A quantum dot of twelve unit cubes in two layers

Layer 1:
· · · A ·
· B C D E
F G H · ·
· I · · ·

Layer 2:
· · · · ·
· · J · ·
· K · · ·
· L · · ·

Layers are stacked along z, with x to the right and y up the page. Bound the lowest eigenvalue λ of the continuum −∇² in the union of A to L, with ψ = 0 on its surface. Is the seven-point finite-difference eigenvalue a bound here?

Bounds are rounded outwards (lower ones down, upper ones up). Gaps come from the printed bounds.

Enlarging the dot lowers λ, so the enclosing 5×4×2 box gives λ ≥ π²(1/25 + 1/16 + 1/4) ≥ 3.479. The ball of the same volume 12, with a radius just under 1.4203, lies lower too (Faber–Krahn), so λ ≥ π²/1.4203² ≥ 4.892. Along a wall-to-wall chord of length ℓ, the kinetic energy is at least π²/ℓ² per unit probability. Summed over the axis-parallel chords through a point, 1/ℓ² is 1/9 + 1/9 + 1/4 = 17/36 in G; 1/16 + 1/4 + 1/4 = 9/16 in C; 1/16 + 1/9 + 1 = 169/144 in B; 1/16 + 1/4 + 1 = 21/16 in D; 1/9 + 1/4 + 1 = 49/36 in H and I; 1/4 + 1/4 + 1 = 3/2 in K and L; and no less in A, E, F and J. So λ ≥ 17π²/36 ≥ 4.660.

A plane section, which costs at least its own lowest level (certified separately), can replace two of the chords. Each cube then pays for its section and for the chord normal to it.

normal | sections and their lower bounds | a cheapest cube | λ ≥
x | BGIKL 4.69; CHJ 9.58; AD 12.33; E, F 19.73 | B: 4.69 + π²/16 | 5.30
y | BCDEJ 8.03; FGHK 8.10; IL 12.33; A 19.73 | B: 8.03 + π²/9 | 9.12
z | ABCDEFGHI 4.14; KL 12.33; J 19.73 | C: 4.14 + π²/4 | 6.60

The inscribed 2×2×1 box BCGH gives λ ≤ 3π²/2 ≤ 14.81. A better trial state mixes the normalized ground states of four boxes, each extended by zero: u₁ on BCGH (2×2×1, level 14.81), u₂ on GIKL (1×2×2, level 14.81), u₃ on FGH (3×1×1, level 20.84) and u₄ on CJ (1×1×2, level 22.21). Where they overlap, (∫uᵢuⱼ, ∫∇uᵢ·∇uⱼ) is (0.114, 0.283) for u₁u₂; (0.486, 6.54) for u₁u₃; (0.216, 1.61) for u₁u₄; (0.258, 1.56) for u₂u₃. These are rounded to the safe side, and ψ = 9u₁ + 10u₂ + 2u₃ + u₄ has ∫ψ² ≥ 238.224 and ∫|∇ψ|² ≤ 3163.94, so λ ≤ 13.29.

Hersch's method gives each shared face its own number p, and adds p∫ψ² over that face to the energy on one side and −p∫ψ² on the other, which changes nothing in total. Each cube then separates into intervals with these Robin coefficients at their ends (∞ at walls), and λ is at least the lowest cube's level. The table gives each interval's two coefficients and its ground state, with rounded constants and coordinates measured within the cube, and adds up the exact levels, each rounded down.

cube | x ends: ground state | y | z | level ≥
A | (∞, ∞): sin(πx) | (−3, ∞): sinh(2.98(1−y)) | (∞, ∞): sin(πz) | 9.86 − 8.91 + 9.86 = 10.81
B | (∞, −0.2): sin(1.43x) | (−1.4, ∞): sinh(1.14(1−y)) | (∞, ∞): sin(πz) | 2.05 − 1.31 + 9.86 = 10.60
C | (0.2, 2.3): sin(1.24(1−x) + 0.49) | (0.3, ∞): sin(1.74(1−y)) | (∞, 3): sin(2.46z) | 1.53 + 3.03 + 6.03 = 10.59
D | (−2.3, 3): sinh(2.29(1−x) + 1.0) | (∞, 3): sin(2.46y) | (∞, ∞): sin(πz) | −5.27 + 6.03 + 9.86 = 10.62
E | (−3, ∞): sinh(2.98(1−x)) | (∞, ∞): sin(πy) | (∞, ∞): sin(πz) | −8.91 + 9.86 + 9.86 = 10.81
F | (∞, −3): sinh(2.98x) | (∞, ∞): sin(πy) | (∞, ∞): sin(πz) | −8.91 + 9.86 + 9.86 = 10.81
G | (3, 1.3): sin(1.71x + 0.52) | (1.7, 1.4): cos(1.56y − 0.83) | (∞, 2): sin(2.29z) | 2.90 + 2.43 + 5.23 = 10.56
H | (−1.3, ∞): sinh(0.978(1−x)) | (∞, −0.3): sin(1.35y) | (∞, ∞): sin(πz) | −0.96 + 1.82 + 9.86 = 10.72
I | (∞, ∞): sin(πx) | (∞, −1.7): sinh(1.55y) | (∞, 0.5): sin(1.84z) | 9.86 − 2.42 + 3.37 = 10.81
J | (∞, ∞): sin(πx) | (∞, ∞): sin(πy) | (−3, ∞): sinh(2.98(1−z)) | 9.86 + 9.86 − 8.91 = 10.81
K | (∞, ∞): sin(πx) | (1.2, ∞): sin(2.09(1−y)) | (−2, ∞): sinh(1.92(1−z)) | 9.86 + 4.37 − 3.67 = 10.56
L | (∞, ∞): sin(πx) | (∞, −1.2): sinh(0.790y) | (−0.5, ∞): sin(1.17(1−z)) | 9.86 − 0.63 + 1.35 = 10.58

Hence λ ≥ 10.56, set by G and K, which beats the planes' 9.12. Subdividing tightens this. Each row below uses the optimal p on its grid for the lower bound, and Rayleigh–Ritz with piecewise triquadratic functions for the upper one. Graded parts grow as 1:3:5 from both ends.

parts per side | numbers p | functions | lower | upper | gap/upper | time
1 | 13 | 27 | 10.62 | 12.30 | 14% | 10 ms
2 equal | 196 | 447 | 11.01 | 12.08 | 8.9% | 40 ms
4 equal | 1936 | 4767 | 11.44 | 11.96 | 4.3% | 0.5 s
4 graded | 1936 | 4767 | 11.57 | 11.92 | 2.9% | 0.5 s
6 graded | 6948 | 17567 | 11.72 | 11.90 | 1.5% | 3.4 s

On a box, the seven-point Laplacian always underestimates λ. On this region it gives, in floating point:

spacing | inner points | eigenvalue | verdict
1/2 | 27 | 11.59 | too low
1/3 | 152 | 12.06 | too high
1/4 | 447 | 12.12 | too high
1/6 | 1835 | 12.10 | too high
1/8 | 4767 | 12.06 | too high

It errs on both sides, so it is no bound of either kind.